Closed-walk bounds for the Γ-matrix Kitaev model on a 1/3-depleted simple cubic lattice, K = (3, 3, 2, 3)

Spins 3/2, each with five anticommuting Hermitian matrices Γ that square to 1, sit on an infinite simple cubic lattice with 1/3 of its sites removed. Its 3D cell has four sites (A1, A2, B1, B2), and A2(−1,0,0) is A2 shifted by (−1,0,0) cells. Each cell's seven bonds form four symmetry classes:
class 1, K₁ = 3: A1–B2, A2–B1 (making dimers)
class 2, K₂ = 3: A1–A2(−1,0,0), A1–A2(0,−1,0) (making chains)
class 3, K₃ = 2: B1–B2(0,0,−1) (making dimers)
class 4, K₄ = 3: A1–B1, A2–B2 (making dimers)
A site uses a different Γ for each of its bonds in H = Σ K ΓᵢΓⱼ. Bound the ground-state energy per site, e, without assuming a flux sector.

Bounds are rounded outwards (lower ones down, upper ones up), and any percentage after “over” down. Gaps come from the printed bounds.

Kitaev's mapping turns H into free Majorana fermions with conserved bond signs uᵢⱼ = −uⱼᵢ = ±1. For the best signs, e = −⟨|ε|⟩/2, averaged over the eigenvalues ε of Mᵢⱼ = iKuᵢⱼ. Row sums show |ε| ≤ 12. The moments μₙ = ⟨εⁿ⟩ count closed walks, and odd loops cancel against their reverses. Let w₁, w₂, w₃, w₄ be the mean product of iu around these loops, from −1 (π flux) to 1:
w₁: A1–B1–A2–B2, one square a cell
w₂: A1–B2–A2–A1(1,0,0)–A2(1,−1,0)–B1(1,−1,0)–A1(1,−1,0)–A2(0,−1,0), two octagons a cell
w₃: A1–B2–A2–A1(1,0,0)–A2(1,−1,0)–B2(1,−1,0)–A1(1,−1,0)–A2(0,−1,0), two octagons a cell
w₄: A1–B2–B1(0,0,1)–A1(0,0,1)–A2(−1,0,1)–B1(−1,0,1)–B2(−1,0,0)–A2(−1,0,0), two octagons a cell
With ΣK² = 36 at A1 and 22 at B1,
  μ₂ = 29
  μ₄ = 1529 + 162w₁
  μ₆ = 95666 + 19440w₁
  μ₈ = 6498587 + 1922616w₁ + 52488w₂ + 52488w₃ + 23328w₄

Cauchy–Schwarz gives e ≥ −√μ₂/2 ≥ −2.6926. An even polynomial that touches t = |ε| from above at 3 and 8 uses more:
  83520 + 13465t² − 170t⁴ + t⁶ − 63888t = (t − 3)²(t − 8)²(145 + 22t + t²) ≥ 0.
Averaging gives 63888⟨|ε|⟩ ≤ 309741 − 8100w₁, which is at most 317841, at w₁ = −1. So e ≥ −105947/42592 > −2.4875.

For a trial sector, take u = 1 along each bond as listed, but −1 on A1–B2 and A1–A2(−1,0,0), repeated in every cell. Then w₁ = −1, w₂ = −1, w₃ = 1 and w₄ = −1, and this sector has μ₄ = 1367 and μ₆ = 76226. Hölder's inequality gives e ≤ −√(μ₂³/μ₄)/2 ≤ −2.1119, and polynomials under |ε| of degree 8, 12 and 32 give −2.3435, −2.4191 and −2.4507. An uncertified band sum is −2.4523.

Any even polynomial above |ε| on [0, 12] bounds e from below once every loop is given its worst flux. A linear program picks one of each degree, and Sturm's theorem checks it. The last two columns describe the uncertified optimum, and like the gap they use the loop relations.
degree | loop types | e ≥ | with loop relations | relative gap to −2.4507 | touches at t | w₁, w₂, w₃, w₄
2 | 0 | −2.6926 | −2.6926 | 9.9% | 5.4 | –
4 | 1 | −2.6062 | −2.6062 | 6.3% | 4.9, 12.0 | −1
6 | 1 | −2.4818 | −2.4818 | 1.3% | 3.3, 7.6 | −1
8 | 4 | −2.4802 | −2.4751 | 1.0% | 3.2, 7.5, 12.0 | −1, −1, 1, −1
10 | 11 | −2.4601 | −2.4601 | 0.38% | 2.8, 6.1, 8.1 | −1, −1, 1, −1
12 | 30 | −2.4601 | −2.4590 | 0.34% | 2.7, 5.9, 8.0, 12.0 | −1, −1, 1, −1
14 | 108 | −2.4601 | −2.4559 | 0.21% | 2.5, 4.8, 7.0, 8.3 | −1, −1, 1, −1
Loops of types 1 and 2 merge into one of type 3, whose sign is their product. That relation requires −w₁ − w₂ − w₃ ≤ 1. Without the relations, the optimum at degree 8 has w₁ = −1, w₂ = −1 and w₃ = −1, which makes the left side 3.

The best lower bound is the table's entry for degree 14 with loop relations, from a separate polynomial that isn't printed. So −2.4559 ≤ e ≤ −2.4507. At degree 14 with the loop relations, w₁ ≥ −0.93 would force e ≥ −2.4505, so over 96% of those squares have π flux. The 0.0052 between the bounds is too wide for this energy argument to fix the sign of w₂ or w₃. Only w₁, w₂ and w₃ were tested in this way.